Energy bounds for the spin-½ Heisenberg chain with bronze-mean bonds

An infinite chain has spins Sₙ of length ½ (ħ = 1). A bond of type A adds Sₙ·Sₙ₊₁ to H, and one of type B adds −0.5 Sₙ·Sₙ₊₁. The letters are those of the infinite word that A → AAAB, B → A generates. Bound the ground-state energy per site, e.

Bounds are rounded outwards (lower ones down, upper ones up). Gaps come from the printed bounds.

The word begins AAABAAABAAABAAAABAAABAAA. The letter counts transform by [[3, 1], [1, 0]], with leading eigenvalue (3 + √13)/2, so A and B have frequencies (1 + √13)/6 and (5 − √13)/6. Counting longer words in the substituted ones gives theirs likewise. Share each term equally among the windows of three spins that hold it. H is the sum of the windows' operators, so e is at least the mean of their lowest levels.

bonds | frequency | operator | lowest level
AA | (−2 + √13)/3 | 0.5 S₁·S₂ + 0.5 S₂·S₃ | −0.5
AB | (5 − √13)/6 | 0.5 S₁·S₂ − 0.25 S₂·S₃ | −(1 + 2√7)/16 ≈ −0.3932
BA | (5 − √13)/6 | −0.25 S₁·S₂ + 0.5 S₂·S₃ | −(1 + 2√7)/16 ≈ −0.3932

So e ≥ −0.4504.

On four spins equal shares give −0.4505. Shares may depend on the word, if they still add up along the chain. These optimized and rounded ones do better:

bonds | frequency | operator | lowest level
AAA | (−3 + √13)/2 | 0.3 S₁·S₂ + 0.4 S₂·S₃ + 0.3 S₃·S₄ | −(5 + 2√7)/20 ≈ −0.5146
AAB | (5 − √13)/6 | 0.3 S₁·S₂ + 0.7 S₂·S₃ − 0.25 S₃·S₄ | −0.5815
ABA | (5 − √13)/6 | 0 | 0
BAA | (5 − √13)/6 | −0.25 S₁·S₂ + 0.7 S₂·S₃ + 0.3 S₃·S₄ | −0.5815

So e ≥ −0.4261.

On five spins equal shares give −0.4332. These optimized and rounded ones do better:

bonds | frequency | operator | lowest level
AAAA | (−7 + 2√13)/3 | 0.25 S₁·S₂ + 0.25 S₂·S₃ + 0.25 S₃·S₄ + 0.25 S₄·S₅ | −0.4820
AAAB | (5 − √13)/6 | 0.25 S₁·S₂ + 0.5 S₂·S₃ + 0.75 S₃·S₄ − 0.25 S₄·S₅ | −0.8255
AABA | (5 − √13)/6 | 0 | 0
ABAA | (5 − √13)/6 | 0 | 0
BAAA | (5 − √13)/6 | −0.25 S₁·S₂ + 0.75 S₂·S₃ + 0.5 S₃·S₄ + 0.25 S₄·S₅ | −0.8255

So e ≥ −0.4177.

From above, cut the chain into blocks in symmetrized ground states, so that cut bonds average to zero. For example, open blocks have ground energies −0.750 for A, −0.125 for B, −1.616 for AAA, −1.094 for AAB and −1.521 for ABA. Optimized cuts give e ≤ −0.348 for blocks of up to 2 spins, −0.384 for 4, −0.3975 for 6, −0.3991 for 8, −0.4005 for 10, −0.4006 for 12 and −0.4015 for 14. With up to six, the main blocks are AAA (65% of the spins) and AAAA (35%). After 6 substitutions A and B become blocks of 1549 and 469 spins that tile the chain with the frequencies of A and B. On them, matrix-product states of bond dimension 16 have energies of at most −624.92 and −189.27, so the mean energy over the mean length gives e ≤ −0.4034.

In the optimized lower bounds below, each window may pass to the next any operator on their common spins, which can beat the shares printed above. A gap is the distance to −0.4034, as a fraction of |e| ≈ 0.4034.

spins | words | equal shares | gap | optimized | gap | time
3 | 3 | −0.4504 | 12% | −0.4504 | 12% | 0.06 s
4 | 4 | −0.4505 | 12% | −0.4261 | 5.6% | 0.08 s
5 | 5 | −0.4332 | 7.4% | −0.417 | 3.4% | 0.2 s
6 | 6 | −0.431 | 6.8% | −0.4079 | 1.1% | 0.3 s
7 | 7 | −0.425 | 5.4% | −0.4061 | 0.67% | 0.5 s
8 | 8 | −0.423 | 4.9% | −0.4059 | 0.62% | 2 s

Hence −0.4059 ≤ e ≤ −0.4034. The lower bound comes from the optimized windows of eight spins in this table, by a separate certificate that is not printed.